Seven bosons on Haldane's sphere at 2l = 11 with Coulomb repulsion

N = 7 bosons share the 12 orbitals of one Landau level on a sphere, a finite shell with l = 11/2. That is one flux quantum below the value 2l = 2 N − 2 of Laughlin's ν = 1/2 state. With n_m the number of pairs of angular momentum 2l − m (m even), and Haldane's pseudopotentials V_m as coefficients,
H = 0.9602 n₀ + 0.3766 n₂ + 0.2885 n₄ + 0.2515 n₆ + 0.2328 n₈ + 0.2241 n₁₀.
These are the rounded values for 1/r (in units of e²/εℓ) in the n = 0 Landau level, with r the chord in magnetic lengths ℓ and radius √(11/2). There is no neutralizing background. Bound the ground-state energy E.

Bounds are rounded outwards (lower ones down, upper ones up), and the certificate's constant down. Gaps come from the printed numbers.

The 6 numbers n_m ≥ 0 sum to 21. Spread evenly over the pair states they give 10.40, the mean energy of all 31,824 states. The occupations 100300002001 of the L_z orbitals give E ≤ 8.43. An unrestricted condensate (0.2 s) gives E ≤ 9.12. The best vector in 1,117 occupation states (30 ms) gives E ≤ 6.98. Gaps to the best upper bound are given as shares of the 3.42 gained below that mean.

Minimizing ⟨H⟩ over mean n_m, under conditions that every state obeys, bounds E from below. The rank-k density multipole has the square G_k = 7 + 2 Σ R_k(m) n_m ≥ 0, where the 6j symbol in R_k(m) = 12(−1)^m{11/2 11/2 11−m; 11/2 11/2 k} makes it a polynomial in x = (11 − m)(12 − m)/71.5 − 1: R₁ = x, R₂ = (429 x² + 6 x − 143)/280.
With G₁ alone, the minimum 6.25 has n₂ ≈ 2.21 and n₄ ≈ 18.79, where R₁ ≈ 0.259, −0.217 and G₁ = 0. Dually, with rounded multipliers, every V_m ≥ 0.3286 + 0.1853 R₁, and Σ R_k n_m ≥ −3.5, so E ≥ 21·0.3286 − 3.5·0.1853 ≥ 6.25.
With G₁ and G₂ alone, the minimum 6.55 has n₂ ≈ 8.59, n₄ ≈ 8.39 and n₁₀ ≈ 4.02, where R₂ ≈ −0.403, −0.443, 0.916 and G₁ = G₂ = 0. Dually, again with rounded multipliers, every V_m ≥ 0.3511 + 0.1807 R₁ + 0.0530 R₂, so E ≥ 21·0.3511 − 3.5·0.2337 ≥ 6.55.
With G₁, …, G₃ alone, the minimum 6.56 has n₂ ≈ 9.06, n₄ ≈ 7.04, n₈ ≈ 3.19 and n₁₀ ≈ 1.71, where R₃ ≈ −0.393, 0.287, −0.167, −0.832 and G₁ = G₂ = G₃ = 0.
Each row gives the bound, and the multipole that its minimum violates most, both from unrounded n_m.
conditions | E ≥ | gap | worst multipole | time
G_k, k ≤ 1 | 6.25 | 21% | G₂ = −11 | <1 ms
G_k, k ≤ 2 | 6.55 | 13% | G₃ = −1.6 | <1 ms
G_k, k ≤ 3 | 6.56 | 12% | all ≥ 0 | <1 ms
Onsager's choice, subtracting the potential's own multipole expansion, gives 5.81 (gap 34%).

A rounded certificate for the full linear program subtracts
0.1 G₁ + 0.038 G₂ + 0.007 G₃
from H, leaving the constant −1.0150 and pair energies ≥ 0.3605. So E ≥ 21·0.3605 − 1.0150 ≥ 6.55. The best trial state's excess of 0.43 over that sits, by unrounded values, in n₀ (67%), G₂ (12%), G₁ (11%) and G₃ (6%), with the other 4% in smaller terms. The unrounded certificate, which isn't printed, proves the stronger 6.56.

In all, 6.56 ≤ E ≤ 6.98, with the lower bound from the unrounded certificate.

The mean n_m at each optimum, and the structure factor from all the unrounded n_m (uncertified):
m | x | spread evenly | linear program | best trial
0 | 0.85 | 6.19 | 0 | 0.74
2 | 0.26 | 5.12 | 9.06 | 8.64
4 | −0.22 | 4.04 | 7.04 | 4.43
6 | −0.58 | 2.96 | 0 | 3.76
8 | −0.83 | 1.88 | 3.19 | 2.43
10 | −0.97 | 0.81 | 1.71 | 1.00
G_k/7 for k = 1, …, 11, linear program: 0, 0, 0, 1.89, 1.50, 1.29, 2.20, 2.05, 1.27, 1.26, 1.76.
Best trial: 0.06, 0.20, 0.55, 1.19, 1.74, 1.81, 1.67, 1.56, 1.55, 1.58, 1.58.

Adding ⟨H⟩ ≤ 6.98 and extremizing each quantity proves that every ground state has ⟨n₀⟩ ≤ 1.00, 5.29 ≤ ⟨n₂⟩ ≤ 12.90, 2.94 ≤ ⟨G₆⟩ ≤ 22.71 and G₁ ≤ 3.32. As L(L + 1) = 35.75 G₁, its angular momentum is L ≤ 19/2, out of a possible 77/2.